Testing the pair occupations of four fermion modes

Let pᵢ = ⟨nᵢ⟩ and pᵢⱼ = ⟨nᵢnⱼ⟩, in percent. Does any state, with any mixture of particle numbers, have these values?
  (a) p₁ = 62, p₂ = 42, p₃ = 60, p₄ = 52, p₁₂ = 42, p₁₃ = 38, p₁₄ = 36, p₂₃ = 30, p₂₄ = 28, p₃₄ = 24
  (b) p₁ = 38, p₂ = 62, p₃ = 36, p₄ = 28, p₁₂ = 18, p₁₃ = 8, p₁₄ = 4, p₂₃ = 18, p₂₄ = 8, p₃₄ = 6
  (c) p₁ = 75, p₂ = 80, p₃ = 75, p₄ = 55, p₁₂ = 55, p₁₃ = 50, p₁₄ = 30, p₂₃ = 60, p₂₄ = 55, p₃₄ = 35
  (d) p₁ = 40, p₂ = 38, p₃ = 36, p₄ = 60, p₁₂ = 12, p₁₃ = 14, p₁₄ = 40, p₂₃ = 12, p₂₄ = 28, p₃₄ = 34

(a) A two-body density matrix must obey the N-representability conditions D, G and Q. Their diagonal parts say that a pair's four outcomes have nonnegative probabilities, pᵢⱼ, pᵢ − pᵢⱼ, pⱼ − pᵢⱼ and 100 − pᵢ − pⱼ + pᵢⱼ:
modes | both | first only | second only | neither
1 2 | 42 | 20 | 0 | 38
1 3 | 38 | 24 | 22 | 16
1 4 | 36 | 26 | 16 | 22
2 3 | 30 | 12 | 30 | 28
2 4 | 28 | 14 | 24 | 34
3 4 | 24 | 36 | 28 | 12
For three modes, the unknown ⟨nᵢnⱼnₖ⟩ cancels between opposite outcomes. All three agree with probability 100 − pᵢ − pⱼ − pₖ + pᵢⱼ + pᵢₖ + pⱼₖ (the T1 condition), and i alone differs with pᵢ − pᵢⱼ − pᵢₖ + pⱼₖ (T2):
modes | agree | each alone differs
1 2 3 | 46 | 12, 8, 34
1 2 4 | 50 | 12, 8, 30
1 3 4 | 24 | 12, 34, 30
2 3 4 | 28 | 8, 34, 30

All pass, and a mixture of occupations has these values: 16% 0001, 22% 0010, 12% 1000, 8% 1011, 12% 1101, 14% 1110, 16% 1111.

(b) For pairs:
modes | both | first only | second only | neither
1 2 | 18 | 20 | 44 | 18
1 3 | 8 | 30 | 28 | 34
1 4 | 4 | 34 | 24 | 38
2 3 | 18 | 44 | 18 | 20
2 4 | 8 | 54 | 20 | 18
3 4 | 6 | 30 | 22 | 42
For triples:
modes | agree | each alone differs
1 2 3 | 8 | 30, 34, 28
1 2 4 | 2 | 24, 40, 34
1 3 4 | 16 | 32, 26, 26
2 3 4 | 6 | 42, 20, 32

All pass. But X = n₁ + n₂ + n₃ + n₄ − 1 is a whole number, so X(X − 1)/2 ≥ 0. As n² = n, its mean in percent would be
  100 − p₁ − p₂ − p₃ − p₄ + p₁₂ + p₁₃ + p₁₄ + p₂₃ + p₂₄ + p₃₄ = 100 − 38 − 62 − 36 − 28 + 18 + 8 + 4 + 18 + 8 + 6 = −2,
so no state has these values.

(c) For pairs:
modes | both | first only | second only | neither
1 2 | 55 | 20 | 25 | 0
1 3 | 50 | 25 | 25 | 0
1 4 | 30 | 45 | 25 | 0
2 3 | 60 | 20 | 15 | 5
2 4 | 55 | 25 | 0 | 20
3 4 | 35 | 40 | 20 | 5
For triples:
modes | agree | each alone differs
1 2 3 | 35 | 30, 15, 20
1 2 4 | 30 | 45, 0, 25
1 3 4 | 10 | 30, 20, 40
2 3 4 | 40 | 0, 35, 25

All pass, and a mixture of occupations has these values: 25% 0111, 5% 1000, 15% 1010, 20% 1101, 25% 1110, 10% 1111.

(d) For pairs:
modes | both | first only | second only | neither
1 2 | 12 | 28 | 26 | 34
1 3 | 14 | 26 | 22 | 38
1 4 | 40 | 0 | 20 | 40
2 3 | 12 | 26 | 24 | 38
2 4 | 28 | 10 | 32 | 30
3 4 | 34 | 2 | 26 | 38
For triples:
modes | agree | each alone differs
1 2 3 | 24 | 26, 28, 22
1 2 4 | 42 | 16, 38, 4
1 3 4 | 52 | 20, 28, 0
2 3 4 | 40 | 32, 18, 10

All pass. But X = n₁ + n₂ + n₃ − n₄ is a whole number, so X(X − 1)/2 ≥ 0. Its mean in percent would be
  p₄ + p₁₂ + p₁₃ − p₁₄ + p₂₃ − p₂₄ − p₃₄ = 60 + 12 + 14 − 40 + 12 − 28 − 34 = −4,
so no state has these values.